A lower bound worked in full for mercaptoacetylene (HCCSH), (4e, 4o)

The model geometry is planar Cs, with these bond lengths in Å: C1–C2 1.21; C2–S 1.69; C1–H1 1.07; S–H2 1.34. Angles: C2–C1–H1 180°, C1–C2–S 180°, H2–S–C2 99°. H is the Coulomb Hamiltonian of 4 electrons in the 4 natural orbitals of a ¹A′ CASSCF/cc-pVDZ solution, with 13 inner orbitals (11 a′, 2 a″) kept full.

Orbitals (Cs labels; main atomic weights):
1 (a″): π(C1–C2); C1 2p 53%, C2 2p 46%
2 (a′): in-plane π(C1–C2); C2 2p 52%, C1 2p 48%
3 (a′): in-plane π*(C1–C2); C1 2p 52%, C2 2p 46%
4 (a″): π*(C1–C2); C2 2p 49%, C1 2p 47%

With E_pq = Σ_σ a†_pσ a_qσ, and leaving out the constant energy of the nuclei and inner orbitals, H = Σ h_pq E_pq + ½ Σ (pq|rs)(E_pq E_rs − δ_qr E_ps). The integrals below, rounded to whole millihartrees (mEh), define this finite model, whose lower bounds say nothing about the continuum. Those not related to them by permutation symmetry are zero.
h₁₁ = −1745, h₂₂ = −1752, h₃₃ = −1415, h₄₄ = −1388, h₁₄ = 6, h₂₃ = 6
(11|11) = 481, (22|22) = 478, (33|33) = 521, (44|44) = 519, (11|22) = 440, (11|33) = 451, (11|44) = 485, (22|33) = 485, (22|44) = 449, (33|44) = 479
(12|12) = 19, (13|13) = 14, (14|14) = 138, (23|23) = 139, (24|24) = 14, (34|34) = 20
(11|14) = −9, (11|23) = −7, (12|13) = −1, (12|24) = 1, (12|34) = 17, (13|24) = 14, (13|34) = −1, (14|22) = 3, (14|23) = 111, (14|33) = −6, (14|44) = 1, (22|23) = 5, (23|33) = −5, (23|44) = 2, (24|34) = 1

Enclose its lowest singlet energy E by a trial state and a certificate short enough to check.

Energy bounds are rounded outwards (lower ones down, upper ones up), and floors on eigenvalues and the certificate's constant are rounded down. Gaps come from the printed energies.

The determinant Φ with occupations |2200⟩ has E₀ = 2h₁₁ + 2h₂₂ + (11|11) + (22|22) + 4(11|22) − 2(12|12) = −4313. These orthogonal functions have its spin:
E₃₂E₄₁Φ, with squared norm 4 and coupling to Φ −2(13|24) + 4(14|23) = 416
E₃₂²Φ/2, with coupling to Φ (23|23) = 139, lies −2h₂₂ + 2h₃₃ − (22|22) + (33|33) − 4(11|22) + 4(11|33) + 2(12|12) − 2(13|13) = 771 above it
E₄₁²Φ/2, with coupling to Φ (14|14) = 138
E₃₁²E₄₂²Φ/4, with coupling to Φ 0
On Φ and these, H − E₀ has the lower triangle [0; 416, 4182; 139, 410, 771; 138, 410, 0, 798; 0, 416, 138, 139, 1623]. The coefficients 1, −0.07, −0.14, −0.13, 0.04 give E ≤ −4313 − 71.1764/1.0577 ≤ −4380.29. Full CI, which is numerically exact, gives E ≤ −4382.366, so the correlation energy E₀ − E is 69.366 mEh.

On 4 electrons, H is a sum over pairs of K = (h + h′)/3 + v, where h and h′ act on the pair's two electrons and v is their repulsion. A singlet has on average 3 singlet and 3 triplet pairs. Each costs at least K's lowest eigenvalue for its spin (the D condition). The normalized pair 11 has 2×(−1745)/3 + 481 = −682.3, and 12 has (−1745 − 1752)/3 + 440 ± 19. Here are K's blocks, as rounded lower triangles, each with a floor on its eigenvalues that was proved by exact elimination.
Singlet 11, 14, 22, 23, 33, 44: [−682.3; −9.9, −421.3; 19.0, 1.4, −690.0; −1.4, 31.0, 9.9, −431.7; 14.0, −1.4, 139.0, −4.2, −422.3; 138.0, 4.2, 14.0, 1.4, 20.0, −406.3] ≥ −755.4
Singlet 12, 13, 24, 34: [−706.7; −6.0, −588.3; 6.0, 128.0, −583.7; 125.0, −5.0, 5.0, −435.3] ≥ −756.2
Triplet 12, 13, 24, 34: [−744.7; −4.0, −616.3; −4.0, −94.0, −611.7; −97.0, 3.0, 3.0, −475.3] ≥ −776.3
Triplet 14, 23: [−697.3; 3.0, −709.7] ≥ −710.4
So E ≥ −3×756.2 − 3×776.3 = −4597.5, a gap of 310% of the correlation energy.

Holes give the Q condition. The full shell has the Fock elements F₁₁ = −1745 + 481 + 2×440 − 19 + 2×451 − 14 + 2×485 − 138 = 1317, F₂₂ = −1752 + 478 + 2×440 − 19 + 2×485 − 139 + 2×449 − 14 = 1302, F₃₃ = −1415 + 521 + 2×451 − 14 + 2×485 − 139 + 2×479 − 20 = 1763, F₄₄ = −1388 + 519 + 2×485 − 138 + 2×449 − 14 + 2×479 − 20 = 1785, F₁₄ = −8 and F₂₃ = −4, and the energy tr(h + F) = −133. Its 4 holes have −F for h and the same repulsion, and form 3 singlet and 3 triplet pairs.
Singlet 11, 14, 22, 23, 33, 44: [−397.0; −9.0, −411.0; 19.0, 1.4, −390.0; −1.4, 31.0, 9.0, −397.7; 14.0, −1.4, 139.0, −5.2, −654.3; 138.0, 5.2, 14.0, 1.4, 20.0, −671.0] ≥ −734.0
Singlet 12, 13, 24, 34: [−414.0; −6.7, −561.7; 6.7, 128.0, −566.0; 125.0, −4.3, 4.3, −683.7] ≥ −732.9
Triplet 12, 13, 24, 34: [−452.0; −4.7, −589.7; −4.7, −94.0, −594.0; −97.0, 2.3, 2.3, −723.7] ≥ −754.8
Triplet 14, 23: [−687.0; 3.0, −675.7] ≥ −687.8
So E ≥ −133 − 3×734.0 − 3×754.8 = −4599.4, a gap of 313%.

Subtracting squares first does better. Let γ_pq = ⟨E_pq⟩ and Γ_pq,rs = Σ_στ ⟨a†_pσ a†_qτ a_sτ a_rσ⟩ = Γ_qp,sr = Γ_rs,pq in a real state, so that ⟨H⟩ = Σ h_pq γ_pq + ½ Σ (pr|qs) Γ_pq,rs. ‖B‖² is ⟨B†B⟩ summed over any spin components, P†_pq = a†_p↑a†_q↓ + a†_q↑a†_p↓ (one term if p = q), and σ_pq = a†_p σ a_q with Pauli's matrices.
s₁ = ‖E₁₄ + 0.98E₂₃ + 0.29E₃₂ + 0.28E₄₁‖² = 0.0784γ₁₁ + 0.0841γ₂₂ + 0.9604γ₃₃ + γ₄₄ + 1.0784Γ₁₄,₄₁ + 1.0445Γ₂₃,₃₂ + 0.56Γ₁₁,₄₄ + 1.1288Γ₁₂,₄₃ + 2.1224Γ₁₃,₄₂ + 0.5684Γ₂₂,₃₃
s₂ = ‖P†₁₁ + 0.62P†₂₂ + 0.14P†₄₄ + 0.1P†₃₃‖² = 1.414 − γ₁₁ − 0.3844γ₂₂ − 0.01γ₃₃ − 0.0196γ₄₄ + 0.5Γ₁₁,₁₁ + 0.1922Γ₂₂,₂₂ + 0.005Γ₃₃,₃₃ + 0.0098Γ₄₄,₄₄ + 0.62Γ₁₁,₂₂ + 0.1Γ₁₁,₃₃ + 0.14Γ₁₁,₄₄ + 0.062Γ₂₂,₃₃ + 0.0868Γ₂₂,₄₄ + 0.014Γ₃₃,₄₄
s₃ = ‖E₂₁ + 0.92E₃₄ − 0.45E₁₂ − 0.4E₄₃‖² = γ₁₁ + 0.2025γ₂₂ + 0.16γ₃₃ + 0.8464γ₄₄ + 1.2025Γ₁₂,₂₁ + 1.0064Γ₃₄,₄₃ − 0.9Γ₁₁,₂₂ + 2.2Γ₁₃,₂₄ − 1.628Γ₁₄,₂₃ − 0.736Γ₃₃,₄₄
s₄ = ‖E₁₃ + E₂₄‖² = γ₃₃ + γ₄₄ + Γ₁₃,₃₁ + Γ₂₄,₄₂ + 2Γ₁₄,₃₂
s₅ = ‖σ₁₄ + 0.97σ₂₃ − 0.2σ₃₂ − 0.19σ₄₁‖² = 0.1083γ₁₁ + 0.12γ₂₂ + 2.8227γ₃₃ + 3γ₄₄ − 2.0722Γ₁₄,₁₄ − 1.0361Γ₁₄,₄₁ − 1.9618Γ₂₃,₂₃ − 0.9809Γ₂₃,₃₂ + 1.14Γ₁₁,₄₄ + 1.5372Γ₁₂,₃₄ + 0.7686Γ₁₂,₄₃ − 4.032Γ₁₃,₂₄ − 2.016Γ₁₃,₄₂ + 1.164Γ₂₂,₃₃
s₆ = ‖E₂₃ − 0.98E₁₄ + 0.03E₄₁ − 0.02E₃₂‖² = 0.0009γ₁₁ + 0.0004γ₂₂ + γ₃₃ + 0.9604γ₄₄ + 0.9613Γ₁₄,₄₁ + 1.0004Γ₂₃,₃₂ − 0.0588Γ₁₁,₄₄ + 0.0992Γ₁₂,₄₃ − 1.9612Γ₁₃,₄₂ − 0.04Γ₂₂,₃₃
s₇ = ‖σ₁₄ + 0.69σ₁₁ − 0.14σ₄₁‖² = 1.4871γ₁₁ + 3γ₄₄ + 4.14γ₁₄ − 1.4283Γ₁₁,₁₁ − 2.0392Γ₁₄,₁₄ − 1.0196Γ₁₄,₄₁ − 3.5604Γ₁₁,₁₄ + 0.84Γ₁₁,₄₄
s₈ = ‖P†₂₂ + 0.21P†₂₃ + 0.15P†₃₃‖² = 1.1107 − 1.0441γ₂₂ − 0.0666γ₃₃ − 0.483γ₂₃ + 0.5Γ₂₂,₂₂ + 0.0441Γ₂₃,₂₃ + 0.0441Γ₂₃,₃₂ + 0.01125Γ₃₃,₃₃ + 0.42Γ₂₂,₂₃ + 0.15Γ₂₂,₃₃ + 0.063Γ₂₃,₃₃
s₉ = ‖E₁₂ + 0.88E₄₃ + 0.43E₂₁ + 0.39E₃₄‖² = 0.1849γ₁₁ + γ₂₂ + 0.7744γ₃₃ + 0.1521γ₄₄ + 1.1849Γ₁₂,₂₁ + 0.9265Γ₃₄,₄₃ + 0.86Γ₁₁,₂₂ + 2.0954Γ₁₃,₂₄ + 1.5368Γ₁₄,₂₃ + 0.6864Γ₃₃,₄₄

In ⟨H⟩ − 173.5s₁ − 76s₂ − 36s₃ − 43.5s₄ − 13s₅ − 56s₆ − 5.3s₇ − 46.3s₈ − 4s₉, these coefficients change:
constant: −1.414×76 − 1.1107×46.3 ≥ −158.89
γ₁₁: −1745 − 0.0784×173.5 + 76 − 36 − 0.1083×13 − 0.0009×56 − 1.4871×5.3 − 0.1849×4 ≈ −1728.68
γ₂₂: −1752 − 0.0841×173.5 + 0.3844×76 − 0.2025×36 − 0.12×13 − 0.0004×56 + 1.0441×46.3 − 4 ≈ −1701.91
γ₃₃: −1415 − 0.9604×173.5 + 0.01×76 − 0.16×36 − 43.5 − 2.8227×13 − 56 + 0.0666×46.3 − 0.7744×4 ≈ −1722.84
γ₄₄: −1388 − 173.5 + 0.0196×76 − 0.8464×36 − 43.5 − 3×13 − 0.9604×56 − 3×5.3 − 0.1521×4 ≈ −1743.27
γ₁₄: 12 − 4.14×5.3 ≈ −9.94
γ₂₃: 12 + 0.483×46.3 ≈ 34.36
Γ₁₁,₁₁: 240.5 − 0.5×76 + 1.4283×5.3 ≈ 210.07
Γ₁₂,₂₁: 19 − 1.2025×36 − 1.1849×4 ≈ −29.03
Γ₁₃,₃₁: 14 − 43.5 = −29.5
Γ₁₄,₁₄: 485 + 2.0722×13 + 2.0392×5.3 ≈ 522.75
Γ₁₄,₄₁: 138 − 1.0784×173.5 + 1.0361×13 − 0.9613×56 + 1.0196×5.3 ≈ −84.06
Γ₂₂,₂₂: 239 − 0.1922×76 − 0.5×46.3 ≈ 201.24
Γ₂₃,₂₃: 485 + 1.9618×13 − 0.0441×46.3 ≈ 508.46
Γ₂₃,₃₂: 139 − 1.0445×173.5 + 0.9809×13 − 1.0004×56 − 0.0441×46.3 ≈ −87.53
Γ₂₄,₄₂: 14 − 43.5 = −29.5
Γ₃₃,₃₃: 260.5 − 0.005×76 − 0.01125×46.3 ≈ 259.6
Γ₃₄,₄₃: 20 − 1.0064×36 − 0.9265×4 ≈ −19.94
Γ₄₄,₄₄: 259.5 − 0.0098×76 ≈ 258.76
Γ₁₁,₁₄: −18 + 3.5604×5.3 ≈ 0.87
Γ₁₁,₂₂: 19 − 0.62×76 + 0.9×36 − 0.86×4 = 0.84
Γ₁₁,₃₃: 14 − 0.1×76 = 6.4
Γ₁₁,₄₄: 138 − 0.56×173.5 − 0.14×76 − 1.14×13 + 0.0588×56 − 0.84×5.3 ≈ 14.22
Γ₁₂,₃₄: 28 − 1.5372×13 ≈ 8.02
Γ₁₂,₄₃: 222 − 1.1288×173.5 − 0.7686×13 − 0.0992×56 ≈ 10.61
Γ₁₃,₂₄: 34 − 2.2×36 + 4.032×13 − 2.0954×4 ≈ −1.17
Γ₁₃,₄₂: 222 − 2.1224×173.5 + 2.016×13 + 1.9612×56 ≈ −10.2
Γ₁₄,₂₃: 34 + 1.628×36 − 1.5368×4 ≈ 86.46
Γ₁₄,₃₂: 28 − 2×43.5 = −59
Γ₂₂,₂₃: 10 − 0.42×46.3 ≈ −9.45
Γ₂₂,₃₃: 139 − 0.5684×173.5 − 0.062×76 − 1.164×13 + 0.04×56 − 0.15×46.3 ≈ 15.83
Γ₂₂,₄₄: 14 − 0.0868×76 ≈ 7.4
Γ₂₃,₃₃: −10 − 0.063×46.3 ≈ −12.92
Γ₃₃,₄₄: 20 − 0.014×76 + 0.736×36 − 0.6864×4 ≈ 42.69
Sharing each, unrounded, among its equal moments gives new integrals, and a new K.
Singlet 11, 14, 22, 23, 33, 44: [−732.31; −1.73, −718.63; 0.84, 1.41, −732.12; −1.41, 13.73, 1.42, −720.65; 6.40, −1.41, 15.83, −1.03, −629.36; 14.22, −0.93, 7.40, 1.41, 42.69, −644.67] ≥ −734.83
Singlet 12, 13, 24, 34: [−732.56; −2.27, −729.01; 2.34, −5.68, −728.89; 9.31, −8.66, 8.73, −696.31] ≥ −734.83
Triplet 12, 13, 24, 34: [−674.50; −0.27, −670.01; −0.34, 4.52, −669.89; −1.29, 6.66, 6.73, −656.43] ≥ −674.63
Triplet 14, 23: [−550.51; 72.73, −545.59] ≥ −620.83
So E ≥ −158.89 − 3×734.83 − 3×674.63 = −4387.27, a gap of 7.1%, and with the short trial state −4387.27 ≤ E ≤ −4380.29.

What each square buys, with the weights optimized afresh each time:
square | E ≥ with those up to it | E ≥ with all but it
s₁ | −4427.5 | −4574.8
s₂ | −4408.5 | −4419.5
s₃ | −4400.4 | −4403.0
s₄ | −4399.4 | −4393.6
s₅ | −4396.8 | −4392.2
s₆ | −4396.8 | −4394.3
s₇ | −4396.6 | −4396.0
s₈ | −4391.2 | −4396.6
s₉ | −4386.9 | −4391.2

A semidefinite program over all squares of aa, a†a† and a†a (DQG) certifies −4384.56 (a gap of 3.2%, in 0.04 s). Adding T1 and T2′, the sums of two squares of cubic operators whose three-electron terms cancel, gives −4382.996 (a gap of 0.91%, in 0.1 s).